The fourth gap of the optical superlattice −4 cos 2x + 4 cos 8x

An atom on the infinite line has H = −d²/dx² + V with V = −4 cos 2x + 4 cos 8x, of period π, in recoil units. Bound the gap between bands 4 and 5.

Bounds are rounded outwards (lower ones down, upper ones up). Percentages, and bounds on the gap for this V, come from the printed numbers.

V is even, so by Floquet theory gap n lies between the levels aₙ and bₙ that grow out of cos nx and sin nx. Here they are a₄ and b₄, of period π. Subdividing the period proves V ≥ v = −6.89, against −8 from the amplitudes alone.

a₄ is the third level among 1, cos 2x, cos 4x, …, where
V × 1 = −4 cos 2x + 4 cos 8x
V cos 2x = −2 − 2 cos 4x + 2 cos 6x + 2 cos 10x
V cos 4x = −2 cos 2x + 2 cos 4x − 2 cos 6x + 2 cos 12x
Twice the mean of f(H − E)g, for f and g up to cos 4x, is the matrix

  [−2E, −4, 0]
  [−4, 4 − E, −2]
  [0, −2, 18 − E]

At E = 18.29 its pivots in Gaussian elimination (exact in sign) are −36.6, −13.9 and −0.00125. As three are negative, min–max gives a₄ < 18.29. On the omitted waves H − E ≥ q² + v − E, where q ≥ 6 is the wave number. So the Schur complement is at least the matrix minus Σ uuᵀ/(q² + v − E), with u each wave's column of couplings. For the lower bound take E = 17.8:

omitted | u | denominator
cos 6x | (0, 2, −2) | 36 − 6.89 − 17.8 = 11.31
cos 8x | (4, 0, 0) | 64 − 6.89 − 17.8 = 39.31
cos 10x | (0, 2, 0) | 100 − 6.89 − 17.8 = 75.31
cos 12x | (0, 0, 2) | 144 − 6.89 − 17.8 = 119.31

The entries that change are
(1, 1): −35.6 − 16/39.31 ≈ −36.007021
(2, 2): −13.8 − 4/11.31 − 4/75.31 ≈ −14.206783
(2, 3): −2 + 4/11.31 ≈ −1.646331
(3, 3): 0.2 − 4/11.31 − 4/119.31 ≈ −0.187195

The pivots become −36.0, −13.8 and 0.00975. As only two are negative, a₄ ≥ 17.8.

b₄ is the second level among sin 2x, sin 4x, sin 6x, …, where
V sin 2x = −2 sin 4x − 2 sin 6x + 2 sin 10x
V sin 4x = −2 sin 2x − 2 sin 4x − 2 sin 6x + 2 sin 12x
V sin 6x = −2 sin 2x − 2 sin 4x − 2 sin 8x + 2 sin 14x
Up to sin 6x the matrix is

  [4 − E, −2, −2]
  [−2, 14 − E, −2]
  [−2, −2, 36 − E]

At E = 14.28 its pivots are −10.3, 0.109 and −1.68. As two are negative, b₄ < 14.28. For the lower bound take E = 14.23:

omitted | u | denominator
sin 8x | (0, 0, −2) | 64 − 6.89 − 14.23 = 42.88
sin 10x | (2, 0, 0) | 100 − 6.89 − 14.23 = 78.88
sin 12x | (0, 2, 0) | 144 − 6.89 − 14.23 = 122.88
sin 14x | (0, 0, 2) | 196 − 6.89 − 14.23 = 174.88

The entries that change are
(1, 1): −10.23 − 4/78.88 ≈ −10.28071
(2, 2): −0.23 − 4/122.88 ≈ −0.26255
(3, 3): 21.77 − 4/42.88 − 4/174.88 ≈ 21.65384

The pivots become −10.3, 0.127 and 1.53. As only one is negative, b₄ ≥ 14.23.

So 3.52 ≤ a₄ − b₄ ≤ 4.06. With other numbers of waves in each sector:

waves | b₄ | a₄ | uncertainty/gap | time
3 | [14.238, 14.273] | [17.80, 18.29] | 14% | 2 ms
4 | [14.238, 14.272] | [17.972, 18.007] | 1.8% | 2 ms
5 | [14.238, 14.270] | [17.972, 18.007] | 1.8% | 2 ms
6 | [14.24043, 14.24061] | [17.972, 18.006] | 0.92% | 3 ms
7 | [14.2404397, 14.2404428] | [17.97431, 17.97478] | 0.013% | 2 ms
8 | [14.2404397, 14.2404425] | [17.9743370, 17.9743404] | 0.00017% | 3 ms

The gap therefore lies in [3.7338945, 3.7339007]. Against a₄ ≈ 17.974, the upper bound from three waves, 18.289, is 0.315 too high and the lower one, 17.809, is 0.165 too low. Using the smallest denominator throughout would leave it 0.465 too low. Aronszajn's projection of V − v on the same waves leaves it 0.132 too low.

Perturbatively, a₄ − b₄ is about twice the amplitude for scattering from wave number −4 to 4. Keeping only forward steps:
−4 → −2 → 0 → 2 → 4: (−2)×(−2)×(−2)×(−2)/(12×16×12) ≈ 0.00694
−4 → 4: 2
Twice their sum is about 4.01, which is 1.07 times the true value.

Changing one amplitude:

amplitude of cos 8x | a₄ − b₄
−4 | [−3.71, −3.70]
0 | [0.0135, 0.0136]
2 | [1.87, 1.88]
4 | [3.73, 3.74]
8 | [7.45, 7.46]
12 | [11.1, 11.2]

The change of sign proves that gap 4 closes for some amplitude between −4 and 0.